Weighted cluster bounds for the spinless t–V model on a two-dimensional net with hexagons and two sites per cell at n = 1/2

Spinless fermions move on an infinite two-dimensional lattice with sites A and B in each cell. Each cell's bonds, with the far end's cell offset in brackets, are of two types:
  α: A–B, B–A(1,0)
  β: A–A(1,1)
Coordination numbers are 4 for A, and 2 for B.

  H = Σ_bonds [−t T_ij + V q_i q_j],

with T_ij = c†_i c_j + h.c. and q_i = n_i − ½. Here t = 1 and V = 2. There are n = 1/2 fermions per site, or 1 per cell, and e is the ground-state energy per site. How well do clusters of 2 to 14 sites bound e from below?

Bounds are rounded outwards (lower ones down, upper ones up), and a tiny safety margin can shift even round values. Unless stated otherwise, gaps and percentages come from the printed numbers.

Single bonds. First write H as a sum of two-site operators h.
  α, 2 per cell (1 = A, 2 = B): h = −T_12 + 2 q_1 q_2. With N = 0 to 2 fermions the lowest levels are 0.5, −1.5 and 0.5.
  β, 1 per cell (1 = A, 2 = A): the same h as α.
The minima add, so e ≥ [2 × (−1.5) − 1.5]/2 = −2.2500.

Upper bounds come from trial states. Uncorrelated sites, filled at random, have energy 0. A Hartree–Fock state in a doubled cell (densities that differ by up to 0.79 on equivalent sites) gives e ≤ −1.0458. Separate strips holding 11/12 of the bonds, in matrix-product states of bond dimension 50, give e ≤ −1.0292. A gap is the distance from a lower bound to −1.0458, relative to the energy 1.0458 gained over the uncorrelated sites.

Anderson's clusters. Averaging a ground state over the lattice's symmetries keeps its energy and gives equivalent terms equal means. So if a cluster operator h has the same total coefficient, for each type of term, as one cell of H, then 2e = ⟨h⟩, which is at least the lowest level λ of h over all sectors of particle number. Particle–hole symmetry makes a chemical potential unnecessary. A cluster's means refer to the lowest state of h, or to a mixture if there are several. The table gives the lower bound on e when each total is shared equally, and when the shares are optimized. Sites are named by position, so B10 is site B of cell (1,0).
row | sites | shape | bonds | largest sector | equal weights | optimized | gap | seconds
(a) | A00 B00 A11 | path | 1α 1β | 3 | −1.6161 | −1.6161 | 55% | <0.1
(b) | A00 B00 A11 B11 | path | 2α 1β | 6 | −1.6161 | −1.6161 | 55% | <0.1
(c) | A00 B00 A10 A11 | path | 2α 1β | 6 | −1.6161 | −1.5001 | 43% | <0.1
(d) | A00 B01 A11 B11 A22 | star | 2α 2β | 10 | −1.1754 | −1.1754 | 12% | <0.1
(e) | A00 B00 A10 A11 B11 A21 | 6-ring | 4α 2β | 20 | −1.4014 | −1.4014 | 34% | <0.1
(f) | A00 A01 B01 A11 B11 A22 | tree | 3α 2β | 20 | −1.2696 | −1.1468 | 9.7% | <0.1
(g) | A00 B00 B01 A10 A11 B11 A21 | 6-ring, one dangling site | 5α 2β | 35 | −1.2974 | −1.2234 | 17% | 0.2
(h) | A00 A01 B01 A11 B11 A21 A22 | tree | 4α 2β | 35 | −1.3479 | −1.1315 | 8.2% | <0.1
(i) | A00 B00 A10 B10 A11 B11 A21 B21 | 6-ring, two dangling sites | 6α 2β | 70 | −1.2816 | −1.2031 | 15% | 0.1
(j) | A00 B00 B01 A10 A11 B11 A21 A22 | 6-ring, two dangling sites | 5α 3β | 70 | −1.2385 | −1.1383 | 8.8% | 0.2
(k) | A00 B00 A10 A11 B11 A21 A22 B22 A32 | two 6-rings | 6α 4β | 126 | −1.2738 | −1.2625 | 21% | <0.1
(l) | A00 B00 A01 B01 A10 A11 B11 A21 A22 | 6-ring, three dangling sites | 6α 3β | 126 | −1.2930 | −1.1259 | 7.7% | 0.4
(m) | A00 B00 B01 A10 A11 B11 A21 A22 B22 A32 | two 6-rings, one dangling site | 7α 4β | 252 | −1.2168 | −1.1330 | 8.3% | 0.5
(n) | A00 A01 B01 A11 B11 A12 B12 A22 B22 A33 | 6-ring, four dangling sites | 6α 4β | 252 | −1.2174 | −1.1158 | 6.7% | 0.5
(o) | A00 B00 A10 A11 B11 A21 A22 B22 A32 A33 B33 A43 | three 6-rings | 8α 6β | 924 | −1.2839 | −1.2577 | 20% | 0.7
(p) | A00 B00 A01 B01 A10 A11 B11 A21 B21 A22 B22 A32 | two 6-rings, three dangling sites | 9α 4β | 924 | −1.2070 | −1.1001 | 5.2% | 1
(q) | A00 B00 A10 B10 A11 B11 A20 A21 B21 A22 B22 A31 A32 B32 | three 6-rings, one dangling site | 11α 5β | 3432 | −1.2304 | −1.1045 | 5.6% | 15
(r) | A00 B00 A01 B01 A10 A11 B11 B12 A21 B21 A22 B22 A32 A33 | two 6-rings, five dangling sites | 10α 5β | 3432 | −1.1959 | −1.0871 | 3.9% | 16
With equal weights (e), (f), (g), (h), (i), (j), (k), (l), (m), (n), (o), (p), (q) and (r) each lose to some smaller cluster. Optimized, (f) with 6 sites beats every equal-weight row. At equal size, optimized (f) beats (e), (h) beats (g), (l) beats (k), (n) beats (m), (p) beats (o) and (r) beats (q) despite having fewer bonds.

Number the sites as listed, from 1. Row (c) has bonds α 12 23, β 14. Its optimized weights round to
  h = −1.71 T_12 − 0.29 T_23 − T_14 + 2.18 q_1 q_2 + 1.82 q_2 q_3 + 2 q_1 q_4.
With 0, 1, 2, … fermions the lowest levels are about 1.50, −2.45, −3.000, −2.45, 1.50. The proved minimum gives e ≥ −3.0001/2 ≥ −1.5001.

Row (f) has bonds α 23 34 45, β 14 46. Its optimized weights round to
  h = −0.28 T_23 − 0.66 T_34 − 1.06 T_45 − (T_14 + T_46)/2 − 0.23 q_2 q_3 + 3.55 q_3 q_4 + 0.68 q_4 q_5 + 2(q_1 q_4 + q_4 q_6)/2.
The levels are about 1.50, −2.297, −2.293, −2.17, −2.293, −2.297, 1.50. The proved minimum gives e ≥ −2.2974/2 = −1.1487. A separate certificate, not shown, has less rounded coefficients, and its own minimum over all particle numbers gives −1.1468.

Row (l) has bonds α 12 25 34 46 67 78, β 16 58 69. In its certificate, h is the sum over rows of the coefficient times the average of the operators.
operators | equal share | mean at equal shares (uncertified) | optimized coefficient, rounded
T_ij on α bonds, total −2:
  T_12 | 1/6 | 0.67 | −0.08
  T_25 | 1/6 | 0.58 | −0.01
  T_34 | 1/6 | 0.93 | −0.17
  T_46 | 1/6 | 0.26 | −0.77
  T_67 | 1/6 | 0.42 | −0.78
  T_78 | 1/6 | 0.67 | −0.19
T_ij on β bonds, total −1:
  T_16 | 1/3 | 0.42 | −0.49
  T_58 | 1/3 | 0.58 | −0.01
  T_69 | 1/3 | 0.57 | −0.5
q_i q_j on α bonds, total 4:
  q_1 q_2 | 1/6 | −0.17 | −0.07
  q_2 q_5 | 1/6 | −0.15 | 0.06
  q_3 q_4 | 1/6 | −0.24 | −0.12
  q_4 q_6 | 1/6 | −0.07 | 2.07
  q_6 q_7 | 1/6 | −0.12 | 2.15
  q_7 q_8 | 1/6 | −0.17 | −0.09
q_i q_j on β bonds, total 2:
  q_1 q_6 | 1/3 | −0.12 | 1.12
  q_5 q_8 | 1/3 | −0.15 | 0.09
  q_6 q_9 | 1/3 | −0.15 | 0.79
The levels are about 1.50, −2.17, −2.250, −2.253, −2.252, −2.252, −2.253, −2.250, −2.17, 1.50. The proved minimum gives e ≥ −2.2529/2 ≥ −1.1265. A separate certificate with less rounded coefficients gives −1.1259. Equal weights let ⟨T_34⟩ exceed ⟨T_46⟩ by 0.67, and the optimum brings both to about 0.52.

Reweighting (l) gains 0.1671, or 68% of its gap at equal weights. By the unrounded bounds of separate runs, reweighting only T_ij gives 60% of that gain and only q_i q_j gives 44%.

The gap 0.0801 of (l) splits among the terms of H by the difference of their uncertified means:
term | coefficient per site | mean in the bound | in the best trial state | part of the gap
T_ij on α bonds | −1 | 0.5186 | 0.4071 | 0.112
T_ij on β bonds | −0.5 | 0.2868 | 0.2521 | 0.017
q_i q_j on α bonds | 2 | −0.1680 | −0.1840 | −0.032
q_i q_j on β bonds | 1 | −0.1280 | −0.1447 | −0.017

Result: −1.0871 ≤ e ≤ −1.0458, a gap of 3.9%. The lower bound comes from row (r), by a separate certificate that is not shown.